The magnetization curve of the spin-(½, 3/2) Heisenberg bond-alternating chain with single-ion anisotropy

Each cell n ∈ ℤ has spins aₙ and bₙ of lengths ½ and 3/2 (ħ = 1), and

H = H₀ − h Sᶻ_total, with H₀ = Σₙ [aₙ·bₙ + 0.5 bₙ·aₙ₊₁ + 2 (bᶻₙ)²].

Bound M, the ground state's Sᶻ per cell, for h ≥ 0.

Bounds on energies, M and h are rounded outwards (lower ones down, upper ones up). Widths come from the printed bounds.

Let e(h) be the ground-state energy per cell. At h = 4.5, the translates of

K = 0.56 a₂·b₂ + 0.44 a₃·b₃ + 0.24 b₁·a₂ + 0.26 b₂·a₃ + 0.46 (bᶻ₁)² + 1.26 (bᶻ₂)² + 0.28 (bᶻ₃)² − 2.34 aᶻ₂ − 2.16 aᶻ₃ − 1.04 bᶻ₁ − 2.62 bᶻ₂ − 0.84 bᶻ₃

add up to H. The lowest sectors of K begin at −3.910 for total Sᶻ = 5/2 (25 states), −3.91305 for 7/2 (13), −3.874 for 9/2 (5) and −3.375 for 11/2 (1). So e(4.5) ≥ −3.9131.

Below, L ≤ e comes in the same way from clusters of up to seven spins, with the best added operator that cancels between translates. These are separate certificates, which are not printed, and L(4.5) = −3.90726 improves on the bound from K. A matrix-product state with ⟨H₀⟩ ≤ ε and magnetization m (both rounded safely) gives e ≤ U = ε − hm, rounded up. Reversing all spins shows that M ≥ 0 for h > 0. A ground state at h is a trial state at h′, so (h′ − h)M ≤ U(h) − L(h′), and the best h′ on each side gives the last column. A cluster certificate proves M = 2 for h > 5.303.

h | ε | m | U | L | proved M
0 | −0.8342 | 0 | −0.8342 | −0.8394 | within ±0.011
0.5 | −0.8342 | 0 | −0.8342 | −0.8395 | 0 to 0.17
1 | −0.6246 | 0.2705 | −0.8951 | −0.918 | 0.11 to 0.44
1.5 | −0.3301 | 0.5056 | −1.0885 | −1.112 | 0.34 to 0.68
2 | 0.2663 | 0.8401 | −1.4139 | −1.426 | 0.60 to 0.99
2.5 | 0.59301 | 1 | −1.90699 | −1.90728 | 0.961 to 1.001
3 | 0.59301 | 1 | −2.40699 | −2.40726 | 0.99942 to 1.00018
3.5 | 0.59301 | 1 | −2.90699 | −2.90725 | 0.99971 to 1.00027
4 | 0.59301 | 1 | −3.40699 | −3.40725 | 0.99980 to 1.00054
4.5 | 0.59301 | 1 | −3.90699 | −3.90726 | 0.99 to 1.18
5 | 2.762 | 1.4491 | −4.4835 | −4.496 | 1.15 to 1.79
5.5 | 5.625 | 2 | −5.375 | −5.375 | 2

The trial energy −0.8342 exceeds L(0.5) by at most 0.0053, so M ≤ 0.0053/(0.5 − h) below 0.5. For 0 < h ≤ 0.375, this keeps M within 0 to 0.043. The trial state at h = 0 has, averaged over n, ⟨aₙ·bₙ⟩ = −1.185, ⟨bₙ·aₙ₊₁⟩ = −0.351 and ⟨(bᶻₙ)²⟩ = 0.263.

The trial energy 0.59301 − h exceeds L(2.5) by at most 0.00029 and L(4.5) by at most 0.00027, so 1 − 0.00029/(h − 2.5) ≤ M ≤ 1 + 0.00027/(4.5 − h) in between. For 3 ≤ h ≤ 4, this keeps M within 0.9994 to 1.0006, where 1 is 1/2 of saturation. The trial state at h = 2.5 has, averaged over n, ⟨aᶻₙ⟩ = 0.421, ⟨bᶻₙ⟩ = 0.579, ⟨aₙ·bₙ⟩ = −0.250, ⟨bₙ·aₙ₊₁⟩ = 0.045 and ⟨(bᶻₙ)²⟩ = 0.410.

At h = 3.5, the rows 2.5 and 4.5 give (−1.90728 + 2.90699)/1 ≤ M ≤ (−2.90699 + 3.90726)/1. That interval depends on the cluster (a run of sites in the order a₁, b₁, a₂, …) as follows. The row b₁…b₃ beats the −3.9131 of K on the same cluster, because K has only simple weights and no other added operator.

best of up to three clusters of each length, by the sum of both L | L(2.5) | L(4.5) | M(3.5) | width, as a part of saturation | time
b₁a₂b₂ | −2.002 | −3.922 | 0.90 to 1.02 | 6.0% | 0.09 s
b₁…a₃ | −1.92 | −3.92 | 0.986 to 1.014 | 1.4% | 0.2 s
b₁…b₃ | −1.9089 | −3.9083 | 0.9980 to 1.0014 | 0.17% | 0.5 s
a₁…b₃ | −1.9083 | −3.9083 | 0.9986 to 1.0014 | 0.14% | 0.8 s
first table (up to 7 spins) | −1.90728 | −3.90726 | 0.99971 to 1.00027 | 0.028% | 7 s

The rounded table can't prove an exactly flat plateau, but it limits how wide one can be. A state of magnetization M has ⟨H₀⟩ ≥ L + hM for every row of the first table. To be a ground state it must lie at or below every trial energy, which is possible only between the fields listed here for chosen values of M.

M | ⟨H₀⟩ ≥ | lowest h | highest h
0 | −0.8394 | 0 | (−0.6246 + 0.8394)/0.2705 ≤ 0.80
1 | 0.59275 | (0.59275 − 0.2663)/(1 − 0.8401) ≥ 2.04 | (2.762 − 0.59275)/(1.4491 − 1) ≤ 4.84